Magnetization steps of spins 1 on a polyhedron of 4 triangles, 2 quadrilaterals and 4 pentagons

All 12 sites have spin s = 1. H = Σ J Sᵢ·Sⱼ over 20 bonds:
J = 1 on the path 1–2–…–12, 1–7, 1–8, 2–5, 3–9, 4–11, 6–12, 7–12, 8–10, 10–12
Bound the lowest energy E(S) of each total spin. With M the total Sᶻ, which M are provably the ground state's in H − hM?

Bounds on E(S) are rounded outwards (lower ones down, upper ones up). Gaps, steps and percentages come from the printed numbers.

The polarized state has E(12) = 20×1 = 20. A magnon Σ uᵢS⁻ᵢ lowers this by ε if εuᵢ = Σⱼ J sⱼ(uᵢ − uⱼ). Here Σⱼ J sⱼ is 3 on {1…6,9,11} and 4 on {7,8,10,12}, which leads to ε(ε − 6)(ε² − 6ε + 6)(ε² − 8ε + 14)(ε³ − 10ε² + 30ε − 26)² = 0. The largest ε is 6. With each spin split into 2s spins 1/2, magnons are bosons whose hard cores and SᶻSᶻ repulsion (J > 0) only raise the energy, so E(12 − k) ≥ 20 − 6k, and ε is the saturation field. A mode with this ε has u = 1 on {7,10} and −1 on {8,12}, and 0 elsewhere.

For S = 4, split H − 2M into solvable pieces, whose minima add up to a lower bound. S(A) sums the spins on the sites A, and a ⊗ b → c gives the sizes of two spins and of their sum. M′ is a piece's own M:
  S₁·S₂ − M′ is least at 1 ⊗ 1 → 0: −2 − 1×0 = −2; likewise S₃·S₉, S₄·S₁₁ and S₅·S₆
  0.5 S(1,7,8)² − M′ is least at spin 0: 0.5×0 − 1×0 = 0; likewise S(6,7,12)², S(8,9,10)² and S(10,11,12)²
  S(2,4)·S(3,5) − M′ is least at 2 ⊗ 2 → 0: −6 − 1×0 = −6
The pieces' fields total 2×1 = 2 on every site. Subtract the squares' s(s+1) terms, 12. The sum is −4×2 − 6 − 12 = −26, so at M = S, E(S) ≥ −26 + 2S.

A moment bound minimizes ⟨H⟩ requiring only ⟨O†O⟩ ≥ 0 for spin polynomials O of a given degree (at degree 3, scalars and vectors on connected sites), and that S² acts as S(S+1) in the moments used. From degree 2 it also uses two facts about a sector's lowest state: ⟨[H, Sᵢ·Sⱼ×Sₖ]⟩ = 0, and ⟨[O, [H, O]]⟩ ≥ 0 for O = Σ c Sᵢ·Sⱼ. At S = 4 the sizes are 13 (<0.1 s), 330 (0.5 s) and 1652 (4 s) moments. Certified bounds on E(S), with the pieces retuned for each S:
S | multiplets | magnons ≥ | pieces ≥ | degree 1 ≥ | degree 2 ≥ | degree 3 ≥ | trial ≤
11 | 11 | 14.000 | 14.000 | 3.302 | 13.850 | 13.999 | 14.000
10 | 66 | 8.000 | 8.000 | −1.721 | 8.298 | 8.621 | 8.644
9 | 274 | 2.000 | 2.000 | −6.235 | 3.251 | 3.544 | 3.630
8 | 869 | −4.000 | −3.000 | −10.242 | −1.293 | −0.965 | −0.784
7 | 2211 | −10.000 | −7.000 | −13.741 | −5.330 | −4.984 | −4.783
6 | 4642 | −16.000 | −11.000 | −16.732 | −8.854 | −8.512 | −8.232
5 | 8162 | −22.000 | −15.000 | −19.215 | −11.851 | −11.534 | −11.270
4 | 12,078 | −28.000 | −18.000 | −21.190 | −14.284 | −13.959 | −13.694
3 | 14,938 | −34.000 | −20.000 | −22.660 | −16.087 | −15.711 | −15.265
2 | 15,026 | −40.000 | −22.000 | −23.626 | −17.313 | −16.926 | −16.389
1 | 11,298 | −46.000 | −23.667 | −24.143 | −18.059 | −17.642 | −17.139
0 | 4213 | −52.000 | −24.000 | −24.393 | −18.355 | −17.876 | −17.518

Relative to the spectrum's width, about 20 + 17.518 = 37.518, the worst gaps to the trial energies are 92% for magnons (at S = 0), 17% for pieces (at S = 1), 29% for degree 1 (at S = 11), 2.5% for degree 2 (at S = 2) and 1.4% for degree 3 (at S = 2).

M = S is lowest wherever its trial energy − hS is below the lower bound − hS′ of every other spin S′. That proves these steps below saturation:
  M = 4 between h = −13.694 + 15.711 = 2.017 and −11.534 + 13.694 = 2.16
  M = 5 between h = −11.27 + 13.959 = 2.689 and −8.512 + 11.27 = 2.758
  M = 7 between h = −4.783 + 8.512 = 3.729 and −0.965 + 4.783 = 3.818
  M = 8 between h = −0.784 + 4.984 = 4.2 and 3.544 + 0.784 = 4.328
  M = 9 between h = 3.63 + 0.965 = 4.595 and 8.621 − 3.63 = 4.991
  M = 10 between h = 8.644 − 3.544 = 5.1 and 14 − 8.644 = 5.356
  M = 11 between h = 14 − 8.621 = 5.379 and 20 − 14 = 6
The widest of these, at 11/12 of the full M, spans 10% of the saturation field. The table leaves M = 0, 1, 2, 3 and 6 undecided.